Five spins coupled to three boson modes

X and Z are Pauli matrices, a string is a product of them, and a₁, a₂ and a₃ annihilate bosons. Enclose the lowest eigenvalue E₀ of
  (a) H = Z₂Z₄ + Z₃Z₅ − 2X₁ − 3X₂ − 4X₃ − X₄ − 2X₅ + a₁†a₁ + (a₁ + a₁†)(Z₁ + 2Z₂ + 2Z₃ + Z₄) + a₂†a₂ + (a₂ + a₂†)(Z₁ − Z₂ + Z₄) + a₃†a₃ + (a₃ + a₃†)(−Z₂ − Z₃ − Z₅)
  (b) H = −2Z₂Z₄ − Z₃Z₅ − 4X₁ − 3X₂ − 3X₃ − 2X₄ − X₅ + a₁†a₁ + (a₁ + a₁†)(Z₁ + Z₂ + Z₃ + 2Z₄) + a₂†a₂ + (a₂ + a₂†)(−Z₁ + 2Z₂ + Z₄) + 4a₃†a₃ + (a₃ + a₃†)(Z₂ + 2Z₃ + Z₅)
  (c) H = −2Z₂Z₄ − 2Z₃Z₅ − X₁ − X₂ − 3X₃ − 2X₄ − X₅ + a₁†a₁ + (a₁ + a₁†)(Z₁ + 2Z₂ + Z₃ + Z₄) + a₂†a₂ + (a₂ + a₂†)(−Z₁ − Z₂ + Z₄) + 4a₃†a₃ + (a₃ + a₃†)(−Z₂ + Z₃ + Z₅)

Bounds are rounded outwards (lower ones down, upper ones up). Percentages come from the rounded numbers as printed.

(a) A mode of frequency ω that couples to a spin operator Q has ωa†a + (a + a†)Q = ω(a + Q/ω)†(a + Q/ω) − Q²/ω. The first term is nonnegative, and is dropped. Here Q²/ω is
  (Z₁ + 2Z₂ + 2Z₃ + Z₄)²/1 = 10 + 4Z₁Z₂ + 4Z₁Z₃ + 2Z₁Z₄ + 8Z₂Z₃ + 4Z₂Z₄ + 4Z₃Z₄, for a₁
  (Z₁ − Z₂ + Z₄)²/1 = 3 − 2Z₁Z₂ + 2Z₁Z₄ − 2Z₂Z₄, for a₂
  (−Z₂ − Z₃ − Z₅)²/1 = 3 + 2Z₂Z₃ + 2Z₂Z₅ + 2Z₃Z₅, for a₃
so H ≥ −16 + K, with K = −Z₂Z₄ − Z₃Z₅ − 2X₁ − 3X₂ − 4X₃ − X₄ − 2X₅ − 2Z₁Z₂ − 4Z₁Z₃ − 4Z₁Z₄ − 10Z₂Z₃ − 4Z₃Z₄ − 2Z₂Z₅. On any set of mutually anticommuting strings P, Σ⟨P⟩² ≤ 1, because the operator Σ⟨P⟩P has the mean Σ⟨P⟩² and squares to that same number. These inequalities can be added with weights. The weighted sets
  2 × {X₁, Z₁Z₂}
  2 × {X₁, Z₁Z₃}
  2 × {X₃, Z₁Z₃}
  6 × {X₂, Z₂Z₃}
  4 × {X₃, Z₂Z₃}
  1 × {X₁, Z₁Z₄}
  3 × {X₄, Z₁Z₄}
  1 × {Z₂Z₄, X₂}
  4 × {X₃, Z₃Z₄}
  2 × {X₅, Z₂Z₅}
  1 × {Z₃Z₅, X₅}
add up to ⟨Z₂Z₄⟩² + ⟨Z₃Z₅⟩² + 5⟨X₁⟩² + 7⟨X₂⟩² + 10⟨X₃⟩² + 3⟨X₄⟩² + 3⟨X₅⟩² + 2⟨Z₁Z₂⟩² + 4⟨Z₁Z₃⟩² + 4⟨Z₁Z₄⟩² + 10⟨Z₂Z₃⟩² + 4⟨Z₃Z₄⟩² + 2⟨Z₂Z₅⟩² ≤ 28. By Cauchy–Schwarz, with each squared coupling divided by its coefficient in that sum,
  ⟨K⟩² ≤ 28·(1 + 1 + 4/5 + 9/7 + 16/10 + 1/3 + 4/3 + 4/2 + 16/4 + 16/4 + 100/10 + 16/4 + 4/2) = 14008/15,
so E₀ ≥ −46.5593.

For an upper bound, give the spins (⟨Z⟩, ⟨X⟩) = (0.96, 0.28), (1, 0), (1, 0), (1, 0), (0.96, 0.28), so that ⟨Q⟩ is 5.96 for a₁, 0.96 for a₂ and −2.96 for a₃. A coherent state with a = −⟨Q⟩/ω adds −⟨Q⟩²/ω, and ⟨H⟩ = 1 + 0.96 − 2·0.28 − 2·0.28 − 35.5216 − 0.9216 − 8.7616 = −44.3648.

Hence −46.5593 ≤ E₀ ≤ −44.3648, a gap of 4.9% of the trial energy's depth below the mean over all spin states with no bosons (at 0).

(b) Here Q²/ω is
  (Z₁ + Z₂ + Z₃ + 2Z₄)²/1 = 7 + 2Z₁Z₂ + 2Z₁Z₃ + 4Z₁Z₄ + 2Z₂Z₃ + 4Z₂Z₄ + 4Z₃Z₄, for a₁
  (−Z₁ + 2Z₂ + Z₄)²/1 = 6 − 4Z₁Z₂ − 2Z₁Z₄ + 4Z₂Z₄, for a₂
  (Z₂ + 2Z₃ + Z₅)²/4 = 3/2 + Z₂Z₃ + (1/2)Z₂Z₅ + Z₃Z₅, for a₃
so H ≥ −29/2 + K, with K = −10Z₂Z₄ − 2Z₃Z₅ − 4X₁ − 3X₂ − 3X₃ − 2X₄ − X₅ + 2Z₁Z₂ − 2Z₁Z₃ − 2Z₁Z₄ − 3Z₂Z₃ − 4Z₃Z₄ − (1/2)Z₂Z₅. The weighted sets
  4 × {X₁, Z₁Z₂}
  4 × {X₁, Z₁Z₃}
  1 × {X₂, Z₂Z₃}
  4 × {X₃, Z₂Z₃}
  4 × {X₁, Z₁Z₄}
  10 × {Z₂Z₄, X₂}
  8 × {Z₂Z₄, X₄}
  7 × {X₃, Z₃Z₄}
  1 × {X₅, Z₂Z₅}
  1 × {Z₃Z₅, X₃}
  3 × {Z₃Z₅, X₅}
add up to 18⟨Z₂Z₄⟩² + 4⟨Z₃Z₅⟩² + 12⟨X₁⟩² + 11⟨X₂⟩² + 12⟨X₃⟩² + 8⟨X₄⟩² + 4⟨X₅⟩² + 4⟨Z₁Z₂⟩² + 4⟨Z₁Z₃⟩² + 4⟨Z₁Z₄⟩² + 5⟨Z₂Z₃⟩² + 7⟨Z₃Z₄⟩² + ⟨Z₂Z₅⟩² ≤ 47. By Cauchy–Schwarz,
  ⟨K⟩² ≤ 47·(100/18 + 4/4 + 16/12 + 9/11 + 9/12 + 4/8 + 1/4 + 4/4 + 4/4 + 4/4 + 9/5 + 16/7 + (1/4)/1) = 11427721/13860,
so E₀ ≥ −43.2143.

For an upper bound, give the spins (⟨Z⟩, ⟨X⟩) = (0.8, 0.6), (1, 0), (0.96, 0.28), (1, 0), (0.96, 0.28), so that ⟨Q⟩ is 4.76 for a₁, 2.2 for a₂ and 3.88 for a₃. Then ⟨H⟩ = −2 − 0.96·0.96 − 4·0.6 − 3·0.28 − 0.28 − 22.6576 − 4.84 − 0.25·15.0544 = −37.7028.

Hence −43.2143 ≤ E₀ ≤ −37.7028, a gap of 15% of the trial energy's depth below the mean over all spin states with no bosons (at 0).

(c) Here Q²/ω is
  (Z₁ + 2Z₂ + Z₃ + Z₄)²/1 = 7 + 4Z₁Z₂ + 2Z₁Z₃ + 2Z₁Z₄ + 4Z₂Z₃ + 4Z₂Z₄ + 2Z₃Z₄, for a₁
  (−Z₁ − Z₂ + Z₄)²/1 = 3 + 2Z₁Z₂ − 2Z₁Z₄ − 2Z₂Z₄, for a₂
  (−Z₂ + Z₃ + Z₅)²/4 = 3/4 − (1/2)Z₂Z₃ − (1/2)Z₂Z₅ + (1/2)Z₃Z₅, for a₃
so H ≥ −43/4 + K, with K = −4Z₂Z₄ − (5/2)Z₃Z₅ − X₁ − X₂ − 3X₃ − 2X₄ − X₅ − 6Z₁Z₂ − 2Z₁Z₃ − (7/2)Z₂Z₃ − 2Z₃Z₄ + (1/2)Z₂Z₅. The weighted sets
  6 × {X₁, Z₁Z₂}
  6 × {X₂, Z₁Z₂}
  4 × {X₃, Z₁Z₃}
  7 × {X₃, Z₂Z₃}
  8 × {Z₂Z₄, X₄}
  2 × {X₃, Z₃Z₄}
  2 × {X₄, Z₃Z₄}
  1 × {X₅, Z₂Z₅}
  1 × {Z₃Z₅, X₃}
  4 × {Z₃Z₅, X₅}
add up to 8⟨Z₂Z₄⟩² + 5⟨Z₃Z₅⟩² + 6⟨X₁⟩² + 6⟨X₂⟩² + 14⟨X₃⟩² + 10⟨X₄⟩² + 5⟨X₅⟩² + 12⟨Z₁Z₂⟩² + 4⟨Z₁Z₃⟩² + 7⟨Z₂Z₃⟩² + 4⟨Z₃Z₄⟩² + ⟨Z₂Z₅⟩² ≤ 41. By Cauchy–Schwarz,
  ⟨K⟩² ≤ 41·(16/8 + (25/4)/5 + 1/6 + 1/6 + 9/14 + 4/10 + 1/5 + 36/12 + 4/4 + (49/4)/7 + 4/4 + (1/4)/1) = 203647/420,
so E₀ ≥ −32.7699.

For an upper bound, give the spins (⟨Z⟩, ⟨X⟩) = (−1, 0), (−1, 0), (−0.96, 0.28), (−0.96, 0.28), (−0.96, 0.28), so that ⟨Q⟩ is −4.92 for a₁, 1.04 for a₂ and −0.92 for a₃. Then ⟨H⟩ = −2·(−1)·(−0.96) − 2·(−0.96)·(−0.96) − 3·0.28 − 2·0.28 − 0.28 − 24.2064 − 1.0816 − 0.25·0.8464 = −30.9428.

Hence −32.7699 ≤ E₀ ≤ −30.9428, a gap of 5.9% of the trial energy's depth below the mean over all spin states with no bosons (at 0).